Six quantum particles joined as a network of 8 bonds: bounds from springs

Six distinguishable particles of mass 1 move in the one-dimensional continuum at zero total momentum. They are bonded along 12, 13, 15, 23, 24, 26, 34, 36, and H = Σpᵢ²/2mᵢ + Σ_bonds v(r), with ħ = 1. Bound the ground-state energy E for v = ln r and v = r^(3/2).

Bounds are rounded outwards (lower ones down, upper ones up), and the constants in their formulas in the safe direction. Percentages come from the printed numbers.

If the kinetic energy is at least Σap², with each p conjugate to its bond, then E is at least the sum of the lowest levels e(a) of ap² + v. The naive split divides each particle's 1/2m equally among its bonds. Any springs kr²/2 on the bonds give a split that wastes nothing: if their ground state has ⟨r²⟩ = (1/2)D on a bond, then a = kD²/2 and p = Σₗ⟨rₗ·r⟩pₗ/⟨r²⟩ (optimized Hall–Post). In the tables D, a and e are rounded down in turn, and sums count each bond of a row. For k = 1 the normal modes' z = ω² solve (z − 2)(z − 3)(z − 5)(z² − 6z + 4) = 0, and are 0.7639, 2, 3, 5, 5.236, so Σω = ΣD ≈ 8.545.
bonds | naive a | D | a
12, 13 | 1/6 + 1/8 = 7/24 | 1.029267 | 0.529695
15 | 1/6 + 1/2 = 2/3 | 1.325275 | 0.878176
23 | 1/8 + 1/8 = 1/4 | 0.894427 | 0.399999
24, 26, 34, 36 | 1/8 + 1/4 = 3/8 | 1.066593 | 0.568810

For v = ln r, scaling gives e(a) ≥ −0.529838 + (ln a)/2. The best springs obey k ∝ 1/D, solved by iteration (0.05 s) and rounded.
bond | naive e | e at k = 1 | tuned k | D | a | e
12 (×2) | −1.1460 | −0.8476 | 0.84 | 1.1259 | 0.5324 | −0.8451
15 | −0.7326 | −0.5948 | 0.53 | 1.7918 | 0.8507 | −0.6107
23 | −1.2230 | −0.9880 | 1 | 0.9470 | 0.4484 | −0.9309
24 (×4) | −1.0203 | −0.8120 | 0.81 | 1.1733 | 0.5575 | −0.8220
Summing over bonds gives E ≥ −8.3288 (naive), −6.5260 (k = 1) and −6.5198 (tuned k). Parabolas α + 4.44 kr²/2 that touch v lie above it, so envelope theory gives Σα + (1/2)Σω ≤ −9.0493 + 3.7951 × √4.44, and E ≤ −1.0525. A Gaussian with variances sD has ⟨H⟩ ≤ 0.94877/s + 4 ln s − 4.3786, so E ≤ −6.1341 at s = 0.237. Write it as exp(−ρ²/4s). Any function of this hyperradius ρ sees at most −0.75902∇² + 8 ln ρ − 9.9638 in 5 dimensions, the operator that reproduces those terms, so E ≤ −6.2553. A sum of 50 Gaussians reaches −6.3796 (12 s).
Thus −6.5198 ≤ E ≤ −6.3796. Relative to ⟨T⟩ = 4, the three splits fall short by 49%, 3.7% and 3.5%, and the envelope misses by 133%. Tuning the springs closes 4% of the gap left at k = 1.

For v = r^(3/2), scaling gives e(a) ≥ 1.00118 a^(3/7). The best springs obey k ∝ 1/D^(1/4), solved by iteration (0.05 s) and rounded.
bond | naive e | e at k = 1 | tuned k | D | a | e
12 (×2) | 0.5904 | 0.762495 | 0.96 | 1.049972 | 0.529171 | 0.762172
15 | 0.8414 | 0.946962 | 0.9 | 1.393990 | 0.874443 | 0.945235
23 | 0.5526 | 0.676030 | 1 | 0.905357 | 0.409835 | 0.683105
24 (×4) | 0.6575 | 0.786136 | 0.96 | 1.086737 | 0.566878 | 0.784991
Summing over bonds gives E ≥ 5.2048 (naive), 6.292526 (k = 1) and 6.292648 (tuned k). Parabolas α + 1.99 kr²/2 that touch v lie above it, so envelope theory gives Σα + (1/2)Σω ≤ 0.9801 + 4.1745 × √1.99, and E ≤ 6.8690. A Gaussian with variances sD has ⟨H⟩ ≤ 1.04363/s + 7.34736 s^(3/4), so E ≤ 6.3018 at s = 0.386. Functions of its hyperradius see at most −0.834904∇² + 2.27815 ρ^(3/2) in 5 dimensions, so E ≤ 6.2983. A sum of 50 Gaussians reaches 6.2957 (14 s).
Thus 6.292648 ≤ E ≤ 6.2957. Relative to the best upper bound, the three splits fall short by 17%, 0.050% and 0.048%, and the envelope misses by 9.1%. Tuning the springs closes 4% of the gap left at k = 1.